Weighted clusters for the spin-1/2 XY model on the square-hexagon-dodecagon lattice with the diameters of its hexagons, J = (0.4, −1, −1, −0.2), Δ = 0

Spins 1/2 sit on the infinite square-hexagon-dodecagon lattice with the diameters of its hexagons. Its 2D cell has twelve sites (A1 to A12), and A8(0,1) is A8 shifted by (0,1) cells. Each cell's 24 bonds form four symmetry classes:
class 1, J₁ = 0.4: A1–A12, A2–A7, A3–A11, A4–A5, A6–A10, A8–A9 (making dimers)
class 2, J₂ = −1: A1–A8(0,1), A2–A4, A3–A6(1,0), A5–A7, A9–A12(0,−1), A10–A11(−1,0) (making dimers)
class 3, J₃ = −1: A1–A2, A3–A7, A4–A10, A5–A9, A6–A8, A11–A12 (making dimers)
class 4, J₄ = −0.2: A1–A3, A2–A11, A4–A8, A5–A6, A7–A12, A9–A10 (diameters, making dimers)
H = Σ J (SˣᵢSˣⱼ + SʸᵢSʸⱼ + Δ SᶻᵢSᶻⱼ) counts each bond once, with Δ = 0 and ħ = 1. Bound the ground-state energy per site, e.

Bounds are rounded outwards (lower ones down, upper ones up). Gaps and percentages come from the printed numbers.

Let t₁, t₂, t₃, t₄ be the means of ⟨SˣSˣ + SʸSʸ⟩ over each class and z₁, z₂, z₃, z₄ those of ⟨SᶻSᶻ⟩ over each class. Then e = 0.2 t₁ − 0.5 t₂ − 0.5 t₃ − 0.1 t₄. One bond splits by its total Sᶻ, with levels −0.2, 0.2, 0 in class 1; −0.5, 0.5, 0 in classes 2 and 3; −0.1, 0.1, 0 in class 4. Term by term, e ≥ −(1/2) × 0.2 − 0.5 − (1/2) × 0.1 = −0.6500.

Any state bounds e from above. These repeat a unit along the given cell vectors, perhaps with commuting or disjoint gates on top, so that interval arithmetic can evaluate them on the infinite lattice.
optimized unit | repeated by | e ≤
24 unentangled spins | (1,0) (1,−2) | −0.2709
24 spins with 48 commuting gates exp(−iθSᶻSᶻ), one a bond, in local axes | (1,0) (1,−2) | −0.3130
two 12-site clusters | (1,0) (1,−2) | −0.3245
two 12-site clusters joined by six 4-site gates | (1,0) (1,−2) | −0.3285

For Anderson's cluster bound, spread one cell's total couplings, 2.4 for t₁, −6 for t₂, −6 for t₃, −1.2 for t₄, 0 for z₁, 0 for z₂, 0 for z₃ and 0 for z₄, over the matching terms in a cluster, to make an operator W. Averaged over its symmetry copies, ⟨W⟩ = 12e in the ground state, so e ≥ λ/12 for its lowest eigenvalue λ. The weights can be tuned, and other terms added with weights that cancel over equivalent places, since neither changes that average. These are five of 38 clusters tried with tuned weights, each the best trade-off of bound and simplicity in its size range, except IV, picked as a weaker contrast:
I, a square with two of its six neighbours: A1, A2, A7, A3, A4, A5
II, a square with four of its eight neighbours: A1, A12, A9(0,1), A8(0,1), A2, A11, A5(0,1), A6(0,1)
III, a class-1 bond with its six neighbours and four further sites: A1, A12, A2, A11, A3, A7, A8(0,1), A9(0,1), A5(0,1), A6(0,1), A7(0,1), A3(−1,1)
IV, a square with its six neighbours and two further sites: A1, A2, A7, A3, A11, A12, A4, A5, A6(1,0), A8(0,1), A9(0,1), A10(1,0)
V, a class-1 bond with its six neighbours and six further sites: A1, A12, A2, A11, A3, A7, A8(0,1), A9(0,1), A5(0,1), A6(0,1), A4, A10(1,0), A7(0,1), A3(−1,1)

The table has certified lower bounds on e, with the number of free weights in brackets. The gap is from a row's best bound to the best trial state's energy, relative to that energy's magnitude, 0.3285.
cluster | sites | bonds by class | equal weights | tuned weights | added pair terms | added four-site terms | gap | seconds
I | 6 | 2+2+2+1 | −0.3783 | −0.3660 (2) | none free | −0.3660 (3) | 11% | 0.2
II | 8 | 2+2+4+2 | −0.3650 | none free | none free | none free | 11% | 0.2
III | 12 | 4+4+5+4 | −0.3742 | −0.3488 (14) | −0.3477 (30) | not run | 5.8% | 2
IV | 12 | 6+6+3+3 | −0.3657 | −0.3624 (2) | none free | not run | 10% | 0.7
V | 14 | 4+6+5+4 | −0.3722 | −0.3468 (16) | −0.3456 (52) | not run | 5.2% | 22
On V, tuned weights close 58% of the gap from −0.3722 and added pair terms 2.7%.

Number the sites of IV from 1 to 12. Each row's terms share its weight evenly.
for | terms | equal weight | mean in a ground state of that W | tuned weight
t₁ | 1–6, 2–3, 4–5 | 1.2 | −0.096 | 2.6
t₁ | 7–8, 9–12, 10–11 | 1.2 | −0.153 | −0.2
t₂ | 1–10, 2–7, 3–8, 4–9, 5–12, 6–11 | −6 | 0.348 | −6
t₃ | 1–2, 3–4, 5–6 | −6 | 0.336 | −6
t₄ | 1–4, 2–5, 3–6 | −1.2 | −0.012 | −1.2
z₁ | 1–6, 2–3, 4–5 | 0 | −0.009 | −0.1
z₁ | 7–8, 9–12, 10–11 | 0 | −0.023 | 0.1
z₂ | 1–10, 2–7, 3–8, 4–9, 5–12, 6–11 | 0 | −0.121 | 0
z₃ | 1–2, 3–4, 5–6 | 0 | −0.117 | 0
z₄ | 1–4, 2–5, 3–6 | 0 | 0.0003 | 0
Equal weights let t₁ be −0.153 on 7–8 but −0.096 on the equivalent 1–6. Tuning gives these two terms the weights −0.067 and 0.87, and both means become −0.102 in a mixture of the tuned W's lowest states. For total Sᶻ = 0, 1, 2, 3, 4, W's lowest levels are −4.3485, −4.1655, −3.9376, −3.6682, −2.6149, and no other sector goes below the least of them. With these rounded weights, interval Cholesky factorization proves W ≥ −4.3485, so e ≥ −0.3624.

The best lower bound is the table's entry for V with added pair terms, whose certificate isn't printed. So −0.3456 ≤ e ≤ −0.3285, which is 0.0576 to 0.0747 below the unentangled state's −0.2709. Diagonalizing 12 sites with periods (1,0) (0,1) gives an uncertified −0.3278, which the upper bound rules out for the infinite lattice.
uncertified mean | optimum of cluster V | best trial state | difference × coefficient in e
t₁ | −0.1368 | −0.0996 | 0.0074
t₂ | 0.3457 | 0.3350 | 0.0054
t₃ | 0.2939 | 0.2854 | 0.0043
t₄ | −0.0160 | −0.0163 | 0.00003
z₁ | −0.0148 | −0.0115 | 0.0000
z₂ | −0.1162 | −0.1086 | 0.0000
z₃ | −0.0893 | −0.0823 | 0.0000
z₄ | 0.0006 | 0.0000 | 0.0000
The last column adds up to 0.0171, which is cluster V's gap.

Retuning cluster III, without added terms, at other values of Δ gives these bounds, beside some of its uncertified means:
Δ | e ≥ | z₁ | z₂ | z₃ | z₄
−0.6 | −0.4196 | 0.01 | −0.14 | −0.12 | −0.01
−0.4 | −0.3935 | −0.002 | −0.13 | −0.11 | −0.01
−0.2 | −0.3698 | −0.01 | −0.12 | −0.10 | −0.01
0.2 | −0.3305 | −0.03 | −0.10 | −0.08 | 0.001
0.4 | −0.3154 | −0.05 | −0.09 | −0.06 | 0.004
0.8 | −0.2995 | −0.10 | −0.03 | 0.003 | 0.01
Used as a trial state at another Δ, the original ground state has energy e + (0.2 z₁ − 0.5 z₂ − 0.5 z₃ − 0.1 z₄)(Δ), which can't be below that row's bound. Since e ≤ −0.3285, Δ = 0.8 gives 0.2 z₁ − 0.5 z₂ − 0.5 z₃ − 0.1 z₄ ≥ (−0.2995 + 0.3285)/0.8 ≥ 0.036 and Δ = −0.6 gives 0.2 z₁ − 0.5 z₂ − 0.5 z₃ − 0.1 z₄ ≤ (−0.4196 + 0.3285)/(−0.6) ≤ 0.152.